Order of two Bloch levels at k = (1/2, 1/2, 0) in a body-centred orthorhombic lattice with space group Immm

A particle in the infinite continuum has H = −∇² + V, with

V = 1.5 C₁ + 1.5 C₂
C₁ = cos y cos z
C₂ = cos x cos 2y cos z

The coordinates are the phases bᵢ·r of the conventional cell's reciprocal basis, so ∇² = ∂x² + 0.75∂y² + 1.25∂z², with energies in units of ħ²b₁²/2m. Reciprocal vectors G = (h, j, l) have integer entries with h + j + l even, and |G|² = h² + 0.75j² + 1.25l².

At Bloch vector k = (1/2, 1/2, 0), sector A is even under (x, y, z) → (x, y, −z), and odd under (−x, −y, z). Sector B is even under (−x, −y, −z) and (x, y, −z). Bound their lowest levels, E_A and E_B, and Δ = E_B − E_A.

Bounds are rounded outwards (lower ones down, upper ones up). Percentages, and bounds on Δ for this V, come from the printed numbers.

Term by term, V ≥ v = −(1.5×1 + 1.5×1) = −3.

Sector A has symmetrized waves of kinetic energy 0.4375, 1.6875, 1.9375, …, of which 15 are needed.

function | kinetic energy t | mean square
f₁ = sin(x/2 + y/2) | 0.4375 | 1/2
f₂ = sin(x/2 − y/2) cos z | 1.6875 | 1/4
f₃ = sin(x/2 − 3y/2) | 1.9375 | 1/2
f₄ = sin(x/2 + 3y/2) cos z | 3.1875 | 1/4
f₅ = sin(3x/2 + 3y/2) | 3.9375 | 1/2
f₆ = sin(x/2 + 5y/2) | 4.9375 | 1/2
f₇ = sin(3x/2 − 3y/2) cos z | 5.1875 | 1/4
f₈ = sin(x/2 + y/2) cos 2z | 5.4375 | 1/4
f₉ = sin(x/2 − 5y/2) cos z | 6.1875 | 1/4
f₁₀ = sin(3x/2 − 5y/2) | 6.9375 | 1/2
f₁₁ = sin(x/2 − 3y/2) cos 2z | 6.9375 | 1/4
f₁₂ = sin(3x/2 + 5y/2) cos z | 8.1875 | 1/4
f₁₃ = sin(3x/2 + 3y/2) cos 2z | 8.9375 | 1/4
f₁₄ = sin(x/2 + 5y/2) cos 2z | 9.9375 | 1/4
f₁₅ = sin(3x/2 − 5y/2) cos 2z | 11.9375 | 1/4

C₁f₁ = (1/2) f₂ + (1/2) f₄
C₂f₁ = −(1/4) f₄ + (1/4) f₇ − (1/4) f₉ + (1/4) f₁₂
Vf₁ = 0.75 f₂ + 0.375 f₄ + 0.375 f₇ − 0.375 f₉ + 0.375 f₁₂
C₁f₂ = (1/4) f₁ + (1/4) f₃ + (1/4) f₈ + (1/4) f₁₁
C₂f₂ = −(1/8) f₃ + (1/8) f₅ − (1/8) f₆ + (1/8) f₁₀ − (1/8) f₁₁ + (1/8) f₁₃ − (1/8) f₁₄ + (1/8) f₁₅
Vf₂ = 0.375 f₁ + 0.1875 f₃ + 0.1875 f₅ − 0.1875 f₆ + 0.375 f₈ + 0.1875 f₁₀ + 0.1875 f₁₁ + 0.1875 f₁₃ − 0.1875 f₁₄ + 0.1875 f₁₅

So f₁ has energy θ = 0.4375, and squared couplings (after normalization) w₂ = 0.75²/2 = 0.28125, w₄ = 0.375²/2 = 0.0703125, w₇ = 0.375²/2 = 0.0703125, w₉ = 0.375²/2 = 0.0703125 and w₁₂ = 0.375²/2 = 0.0703125. Orthogonal to f₁ and f₂, H ≥ t + v ≥ 1.9375 − 3 = −1.0625. So E = −1.1 is a lower bound if the Schur complement of H − E on f₁ and f₂ is nonnegative. Each other function lowers that by at most the product of its couplings over t + v − E, which leaves 1/2 × [[a, b], [b, c]], with
a = 1.5375 − 0.0703125/1.2875 − 0.0703125/3.2875 − 0.0703125/4.2875 − 0.0703125/6.2875 ≥ 1.433
c = 1.39375 − (9/256)/0.0375 − (9/256)/2.0375 − (9/256)/3.0375 − 0.0703125/3.5375 − (27/512)/5.0375 − (9/512)/7.0375 − (9/512)/8.0375 − (9/512)/10.0375 ≥ 0.39
b = 0.375
As a > 0 and ac ≥ b², E_A ≥ −1.1. From above, f₁ + u f₂ has energy (0.4375 + 0.75 u + 0.84375 u²)/(1 + 0.5 u²), and u = −0.52 gives E_A ≤ 0.25.

Sector B starts at t = 0.4375, 1.6875, 1.9375, …, of which 15 are needed.

function | t | mean square
g₁ = cos(x/2 + y/2) | 0.4375 | 1/2
g₂ = cos(x/2 − y/2) cos z | 1.6875 | 1/4
g₃ = cos(3x/2 − y/2) | 2.4375 | 1/2
g₄ = cos(x/2 + 3y/2) cos z | 3.1875 | 1/4
g₅ = cos(x/2 + 5y/2) | 4.9375 | 1/2
g₆ = cos(3x/2 − 3y/2) cos z | 5.1875 | 1/4
g₇ = cos(x/2 + y/2) cos 2z | 5.4375 | 1/4
g₈ = cos(x/2 − 5y/2) cos z | 6.1875 | 1/4
g₉ = cos(3x/2 − y/2) cos 2z | 7.4375 | 1/4
g₁₀ = cos(3x/2 + 5y/2) cos z | 8.1875 | 1/4
g₁₁ = cos(x/2 − 7y/2) | 9.4375 | 1/2
g₁₂ = cos(x/2 + 5y/2) cos 2z | 9.9375 | 1/4
g₁₃ = cos(3x/2 + 7y/2) | 11.4375 | 1/2
g₁₄ = cos(x/2 − 7y/2) cos 2z | 14.4375 | 1/4
g₁₅ = cos(3x/2 + 7y/2) cos 2z | 16.4375 | 1/4

C₁g₁ = (1/2) g₂ + (1/2) g₄
C₂g₁ = (1/4) g₄ + (1/4) g₆ + (1/4) g₈ + (1/4) g₁₀
Vg₁ = 0.75 g₂ + 1.125 g₄ + 0.375 g₆ + 0.375 g₈ + 0.375 g₁₀
C₁g₄ = (1/4) g₁ + (1/4) g₅ + (1/4) g₇ + (1/4) g₁₂
C₂g₄ = (1/8) g₁ + (1/8) g₃ + (1/8) g₇ + (1/8) g₉ + (1/8) g₁₁ + (1/8) g₁₃ + (1/8) g₁₄ + (1/8) g₁₅
Vg₄ = 0.5625 g₁ + 0.1875 g₃ + 0.375 g₅ + 0.5625 g₇ + 0.1875 g₉ + 0.1875 g₁₁ + 0.375 g₁₂ + 0.1875 g₁₃ + 0.1875 g₁₄ + 0.1875 g₁₅

Here θ = 0.4375, and w₂ = 0.75²/2 = 0.28125, w₄ = 1.125²/2 = 0.6328125, w₆ = 0.375²/2 = 0.0703125, w₈ = 0.375²/2 = 0.0703125 and w₁₀ = 0.375²/2 = 0.0703125. Keeping g₁ and g₄, with E = −1.48 below 1.6875 − 3:
a = 1.9175 − 0.28125/0.1675 − 0.0703125/3.6675 − 0.0703125/4.6675 − 0.0703125/6.6675 ≥ 0.193
c = 2.33375 − (9/256)/0.9175 − 0.140625/3.4175 − (81/512)/3.9175 − (9/512)/5.9175 − (9/256)/7.9175 − 0.0703125/8.4175 − (9/256)/9.9175 − (9/512)/12.9175 − (9/512)/14.9175 ≥ 2.192
b = 0.5625
As a > 0 and ac ≥ b², E_B ≥ −1.48. From above, g₁ + u g₄ has energy (0.4375 + 1.125 u + 1.59375 u²)/(1 + 0.5 u²), and u = −0.38 gives E_B ≤ 0.23.

So far −1.73 ≤ Δ ≤ 1.33, which leaves the order open. Now let P project on a sector's n functions of least kinetic energy, listed above or not. Ritz's upper bound ignores the rest. Schur's lower bound keeps the couplings to them, but lowers V to −3 among them. Aronszajn's lowers W = V + 3 ≥ 0 to WP(PWP)⁻¹PW, and also bounds the second level, which Temple's inequality needs.

sector | n | Ritz (upper) | Schur | Aronszajn | Temple | (upper − best lower)/splitting | time
A | 1 | 0.44 | −1.47 | −1.38 | no bound | 769% | 3 ms
A | 3 | 0.24 | −0.57 | −0.57 | no bound | 342% | 3 ms
A | 7 | 0.215 | 0.136 | 0.140 | 0.017 | 32% | 2 ms
A | 16 | 0.186 | 0.168 | 0.168 | 0.118 | 7.6% | 3 ms
A | 36 | 0.17412 | 0.17390 | 0.17391 | 0.17204 | 0.089% | 5 ms
A | 80 | 0.1739489 | 0.1739461 | 0.1739461 | 0.1739015 | 0.0012% | 11 ms
B | 1 | 0.44 | −1.50 | −1.39 | no bound | 773% | 2 ms
B | 3 | 0.19 | −0.60 | −0.57 | no bound | 321% | 2 ms
B | 7 | 0.03 | −0.14 | −0.11 | −0.45 | 59% | 3 ms
B | 16 | −0.045 | −0.070 | −0.069 | −0.182 | 10% | 3 ms
B | 36 | −0.0618 | −0.0631 | −0.0630 | −0.0751 | 0.51% | 5 ms
B | 80 | −0.0628055 | −0.0628137 | −0.0628136 | −0.0629842 | 0.0034% | 15 ms
B | 176 | −0.06281291 | −0.06281292 | −0.06281293 | −0.06281320 | 4.2×10⁻⁶% | 54 ms

Hence −0.23676182 ≤ Δ ≤ −0.23675901, and B is lower. Among all the levels at this k (uncertified), E_A is band 2 and E_B is band 1.

First-order perturbation theory gives Δ = 0, missing the splitting. Second order gives 0.4375 − 0.28125/1.25 − 0.0703125/2.75 − 0.0703125/4.75 − 0.0703125/5.75 − 0.0703125/7.75 ≈ 0.1508 for A, which is provably too low, by about 9.8% of |Δ|. For B it gives 0.4375 − 0.28125/1.25 − 0.6328125/2.75 − 0.0703125/4.75 − 0.0703125/5.75 − 0.0703125/7.75 ≈ −0.0537, which is provably too high, by about 3.8% of |Δ|.

With λV in place of V, the two unrounded second-order sums predict Δ ≈ −0.2045 λ².

λ | predicted | certified Δ
−1 | −0.205 | [−0.237, −0.236]
0.25 | −0.0128 | [−0.0131, −0.0130]
0.5 | −0.0511 | [−0.0544, −0.0543]
1 | −0.205 | [−0.237, −0.236]
2 | −0.818 | [−0.908, −0.907]
4 | −3.27 | [−2.32, −2.31]